Zero-range trimers of three nucleons of total spin and isospin 1/2

Three nucleons of total spin and isospin 1/2 are at rest in the continuum, with orbital angular momentum L = 0. Units are MeV and fm, with ħ²/2m = 20.74. The spin-singlet and spin-triplet pairs have zero-range s-wave forces, which act only while the third particle's wave number q is below Λ = 40. The scattering length is a₁ = −5, −10, −23.7, ∞, 20 or 6 for the first, with a₂ = 5.4. Enclose the trimers' energies E = −B.

Bounds and ranges are rounded outwards (lower ends down, upper ends up), with λ and each entry of Schur's maximum rounded up. Percentage excesses come from the printed bounds.

Counting levels. Below the dimer threshold, the number of levels under −B equals the number of eigenvalues above 1 of the Skorniakov–Ter-Martirosian kernel K(q, q′) on 0 < q < Λ (Birman–Schwinger). With k = ħ²/2m, a pair ij and its spectator l have kinetic energy κp² + νq², where κ = kᵢ + kⱼ and ν = kₗ + kᵢkⱼ/κ, and d(q) is the pair's inverse scattering amplitude. Passing a particle k from a pair κ to a pair κ′ contributes w/(π sin φ) times the Legendre function Q₀(z) = artanh(1/z), where sin φ = k/√(κκ′) and w counts the spin-weighted exchanges:
spin-singlet has κ = 41.48 and ν = 31.11, so d₁(q) = √(0.75q² + 0.02411B) − 1/a₁;
spin-triplet has κ = 41.48 and ν = 31.11, so d₂(q) = √(0.75q² + 0.02411B) − 1/a₂;
w = 1/2 and sin φ ≈ 0.5000 give K₁₁ ≈ 0.3183 Q₀[(41.48q² + 41.48q′² + B)/(41.48qq′)]/√(d₁(q) d₁(q′));
w = 3/2 and sin φ ≈ 0.5000 give K₁₂ ≈ 0.9549 Q₀[(41.48q² + 41.48q′² + B)/(41.48qq′)]/√(d₁(q) d₂(q′));
w = 1/2 and sin φ ≈ 0.5000 give K₂₂ ≈ 0.3183 Q₀[(41.48q² + 41.48q′² + B)/(41.48qq′)]/√(d₂(q) d₂(q′)).
K is symmetric. These decimals are rounded, and everything is calculated from the unrounded κ, ν and sin φ.

Scale invariance. At B = 1/a = 0 and without the cut-off, each block multiplies q^(is − 1/2) by 2w sinh(φs)/[s sin 2φ cosh(πs/2)]. At s = 0 these form the matrix [0.6046, 1.8138; 1.8138, 0.6046], whose top eigenvalue is at most λ = 2.419. It falls to 1 at s₀ ∈ [1.00623, 1.00624], so when every a is infinite there is an Efimov tower, with energy ratios tending to exp(2π/s₀) ≈ 515. Since Q₀ is positive and falls as B grows, Schur's test rules out levels below −B if d(q) ≥ λq√(ν/κ) for all q < Λ. Take a₁ = −23.7, where the threshold is at B ≈ 1.422. The worst q is Λ, so B ≤ max of κ(λΛ√(ν/κ) + 1/a)² − νΛ², that is of 2.42×10⁵ and 2.43×10⁵.

Sharper tests. A trace of K² or K⁴ below 1 also excludes levels. For two-sided bounds, K is interpolated at n Gauss points on each of about 5 panels (more at shallower depths). Analyticity bounds the error in the Hilbert–Schmidt norm by a δ ∝ 3⁻ⁿ, and no eigenvalue moves by more. For the lowest level:
test | B ≥ | B ≤ | its excess over the best lower bound | time
Schur's test | – | 2.43×10⁵ | 11233% | <0.01 s
tr K² < 1 | – | 3487 | 63% | 0.05 s
tr K⁴ < 1 | – | 2289 | 6.8% | 0.05 s
n = 7, δ ≈ 0.077 | 891 | 3246 | 51% | 0.1 s
n = 10, δ ≈ 0.0029 | 2110 | 2179 | 1.6% | 0.08 s
n = 14, δ ≈ 3.5×10⁻⁵ | 2143.8 | 2144.7 | 0.022% | 0.09 s
n = 19, δ ≈ 1.5×10⁻⁷ | 2144.233 | 2144.242 | 0.00042% | 0.1 s
At that level K's largest eigenvalues in size are about 1.000, −0.500, 0.198, −0.099 and 0.039; all but the 1 are slack in the traces. The leading eigenvector is 50% spin-singlet and 50% spin-triplet. As the depth below threshold shrinks, the three highest eigenvalues rise (uncertified; the trace runs over all, unrounded):
depth | first | second | third | tr K²
2×10⁵ | 0.0554 | 0.00029 | 1.9×10⁻⁶ | 0.003840
20000 | 0.4270 | 0.0281 | 0.00204 | 0.2289
2000 | 1.016 | 0.2061 | 0.0411 | 1.346
200 | 1.460 | 0.5057 | 0.1608 | 3.021
20 | 1.757 | 0.8244 | 0.3427 | 4.886
0.2 | 2.126 | 1.311 | 0.6823 | 8.476
0.002 | 2.258 | 1.443 | 0.7678 | 9.704

The spectrum, with n = 19 (14 for the last column) and up to five levels. Depths are measured from the threshold.
a₁ | threshold B | depths of the levels | any other is shallower than
−5 | 1.422 | [2096, 2097]; [3.531, 3.532] | 0.0001
−10 | 1.422 | [2125, 2126]; [4.493, 4.494] | 0.0001
−23.7 | 1.422 | [2142, 2143]; [5.154, 5.155] | 0.0001
∞ | 1.422 | [2155, 2156]; [5.691, 5.692] | 0.0001
20 | 1.422 | [2170, 2171]; [6.393, 6.394] | 0.0001
6 | 1.422 | [2205, 2206]; [8.341, 8.342] | 0.0001